Cluster expansion of a lattice gas on the checkerboard lattice: how to share the energy among clusters

The infinite checkerboard lattice consists of the integer points (x, y) with x + y odd, with metric R² = x² + y². Only symmetries that also keep the grid of points with x and y both even count. Each site has an occupation n = 0 or 1, and H = Σ V nᵢnⱼ + Σ W nᵢnⱼnₖ − Σ μ nᵢ, counting each pair once, with couplings labelled by symmetry class. W₁ acts on every image of the right triangle (−1,0), (1,0), (0,1) (2 per site). W₂ acts on every image of the right triangle (1,0), (0,1), (2,1) (2 per site).

class | R² | example | pairs per site
1 | 2 | (1,0) to (0,1) | 2
2 | 4 | (−1,0) to (1,0) | 1
4 | 10 | (3,0) to (0,1) | 4

Bound the ground-state energy per site, E₀, for (V₁, V₂, V₄, W₁, W₂, μ) = (3, 1, −1, −1, 1, 5), (−3, 2, 1, 1, −1, 2) and (10, 5, 2, 3, −2, 6).

With spatial averages θ = ⟨n⟩, P = ⟨nᵢnⱼ⟩ and T = ⟨nᵢnⱼnₖ⟩, the energy per site is E = 2V₁P₁ + V₂P₂ + 4V₄P₄ + 2W₁T₁ + 2W₂T₂ − μθ. If a cluster's energy ε averages to E over its symmetry images, then E₀ ≥ min ε. Equal shares divide each coefficient by the number of such terms in the cluster. Optimized shares, from a linear program, move weight between terms that are congruent under the lattice's symmetries. Consistent marginals also allow differences of congruent products that are not in H, which average to zero too. Every bound is checked exactly on all states. The clusters need not be nested, and a site's letter also stands for its value.

sites | cluster | terms in θ, P₁, P₂, P₄, T₁, T₂ | states up to symmetry
4 | a (−1,0), b (1,0), c (0,1), d (2,1) | 4, 3, 1, 1, 1, 1 | 16
7 | a (0,−1), b (2,−1), c (−1,0), d (1,0), e (3,0), f (0,1), g (2,1) | 7, 8, 4, 4, 8, 2 | 48
9 | a (1,−2), b (0,−1), c (2,−1), d (−1,0), e (1,0), f (3,0), g (0,1), k (2,1), l (1,2) | 9, 12, 4, 8, 8, 8 | 168
12 | a (0,−1), b (2,−1), c (−1,0), d (1,0), e (3,0), f (0,1), g (2,1), k (−1,2), l (1,2), m (3,2), o (0,3), p (2,3) | 12, 16, 8, 16, 16, 8 | 570

The 4-site cluster can be checked by hand. The table below lists its states up to symmetry, with their sums of the terms in θ, P₁, P₂, P₄, T₁, T₂, and their energies.
For (3, 1, −1, −1, 1, 5), equal shares for (θ, P₁, P₂, P₄, T₁, T₂) are (−5/4, 2, 1, −4, −2, 2), which gives ε₁ ≥ −13/2. Adding (19/6)d − (4/3)c − (11/6)b − (1/4)bd + (1/4)ac, which averages to 0, gives ε₁′ ≥ −11/3.
For (−3, 2, 1, 1, −1, 2), equal shares are (−1/2, −2, 2, 4, 2, −2), which gives ε₂ ≥ −15/2. Adding −(13/6)d + (31/6)c − (5/6)b − (13/6)a + (10/3)bd − (2/3)bc − (8/3)ac, which averages to 0, gives ε₂′ ≥ −8/3.
For (10, 5, 2, 3, −2, 6), equal shares are (−3/2, 20/3, 5, 8, 6, −4), which gives ε₃ ≥ −3. Adding d − (1/2)b − (1/2)a, which averages to 0, gives ε₃′ ≥ −2.

abcd | sums of its terms | 4ε₁ | 12ε₁′ | 2ε₂ | 3ε₂′ | 6ε₃ | 6ε₃′
0000 | 0, 0, 0, 0, 0, 0 | 0 | 0 | 0 | 0 | 0 | 0
0001 | 1, 0, 0, 0, 0, 0 | −5 | 23 | −1 | −8 | −9 | −3
0010 | 1, 0, 0, 0, 0, 0 | −5 | −31 | −1 | 14 | −9 | −9
0011 | 2, 0, 0, 0, 0, 0 | −10 | −8 | −2 | 6 | −18 | −12
0100 | 1, 0, 0, 0, 0, 0 | −5 | −37 | −1 | −4 | −9 | −12
0101 | 2, 1, 0, 0, 0, 0 | −2 | 7 | −6 | −8 | 22 | 25
0110 | 2, 1, 0, 0, 0, 0 | −2 | −44 | −6 | 2 | 22 | 19
0111 | 3, 2, 0, 0, 0, 1 | 9 | 24 | −15 | −8 | 29 | 32
1000 | 1, 0, 0, 0, 0, 0 | −5 | −15 | −1 | −8 | −9 | −12
1001 | 2, 0, 0, 1, 0, 0 | −26 | −40 | 6 | −4 | 30 | 33
1010 | 2, 1, 0, 0, 0, 0 | −2 | −19 | −6 | −8 | 22 | 19
1011 | 3, 1, 0, 1, 0, 0 | −23 | −44 | 1 | −4 | 61 | 64
1100 | 2, 0, 1, 0, 0, 0 | −6 | −40 | 2 | −6 | 12 | 6
1101 | 3, 1, 1, 1, 0, 0 | −19 | −44 | 5 | 2 | 91 | 91
1110 | 3, 2, 1, 0, 1, 0 | −3 | −44 | −3 | −8 | 119 | 113
1111 | 4, 3, 1, 1, 1, 1 | −8 | −24 | −4 | −6 | 174 | 174

For (3, 1, −1, −1, 1, 5), take particles only where 3x + y ≡ 1, 3 mod 8 (8-site cell). Its moments (θ, P₁, P₂, P₄, T₁, T₂) are (1/2, 1/8, 1/4, 3/8, 0, 0), so E₀ ≤ −3. The table gives a lowest state of each cluster under equal shares, and its lower bounds. Gaps, in brackets, are relative to the ordering energy (a uniformly random configuration’s energy minus this one’s), −7/4 + 3 = 5/4. Consistent marginals gain nothing over optimized shares on these clusters.

sites | lowest state | equal | optimized
4 | 1001 | −13/2 (280%) | −11/3 (53%)
7 | 1110111 | −37/7 (183%) | −19/6 (13%)
9 | 111101111 | −71/18 (76%) | −3
12 | 111010010111 | −23/6 (67%) | −3

So E₀ = −3. On 4 sites equal shares pick 1001, which, averaged over the cluster's symmetries, gives ⟨b⟩ = 0 but ⟨d⟩ = 1, although these are congruent.

For (−3, 2, 1, 1, −1, 2), take vacancies only where x − y ≡ 0 mod 3 (6-site cell). Its moments are (2/3, 1/2, 1/3, 1/3, 1/3, 1/3), so E₀ ≤ −7/3. Gaps, in brackets, are relative to the ordering energy, −1 + 7/3 = 4/3. Consistent marginals gain nothing over optimized shares on these clusters.

sites | lowest state | equal | optimized
4 | 0111 | −15/2 (388%) | −8/3 (25%)
7 | 1101011 | −69/14 (195%) | −12/5 (5.0%)
9 | 111010111 | −73/18 (129%) | −7/3
12 | 001111111100 | −10/3 (75%) | −7/3

So E₀ = −7/3. On 4 sites equal shares pick 0111, which gives ⟨ac⟩ = 0 but ⟨bd⟩ = 1.

For (10, 5, 2, 3, −2, 6), take particles only at (1,0), with periods (2,2), (2,−2) (4-site √2×√2 cell). Its moments are (1/4, 0, 0, 0, 0, 0), so E₀ ≤ −3/2. Gaps, in brackets, are relative to the ordering energy, 11/2 + 3/2 = 7. Consistent marginals gain nothing over optimized shares on these clusters.

sites | lowest state | equal | optimized
4 | 0011 | −3 (21%) | −2 (7.1%)
7 | 0000011 | −12/7 (3.1%) | −3/2
9 | 100101001 | −8/3 (17%) | −3/2
12 | 001010010100 | −2 (7.1%) | −3/2

So E₀ = −3/2. On 4 sites equal shares pick 0011, which gives ⟨a⟩ = 0 but ⟨d⟩ = 1.

The linear programs for the two largest clusters took 0.08 s on 9 sites and 0.2 s on 12 sites.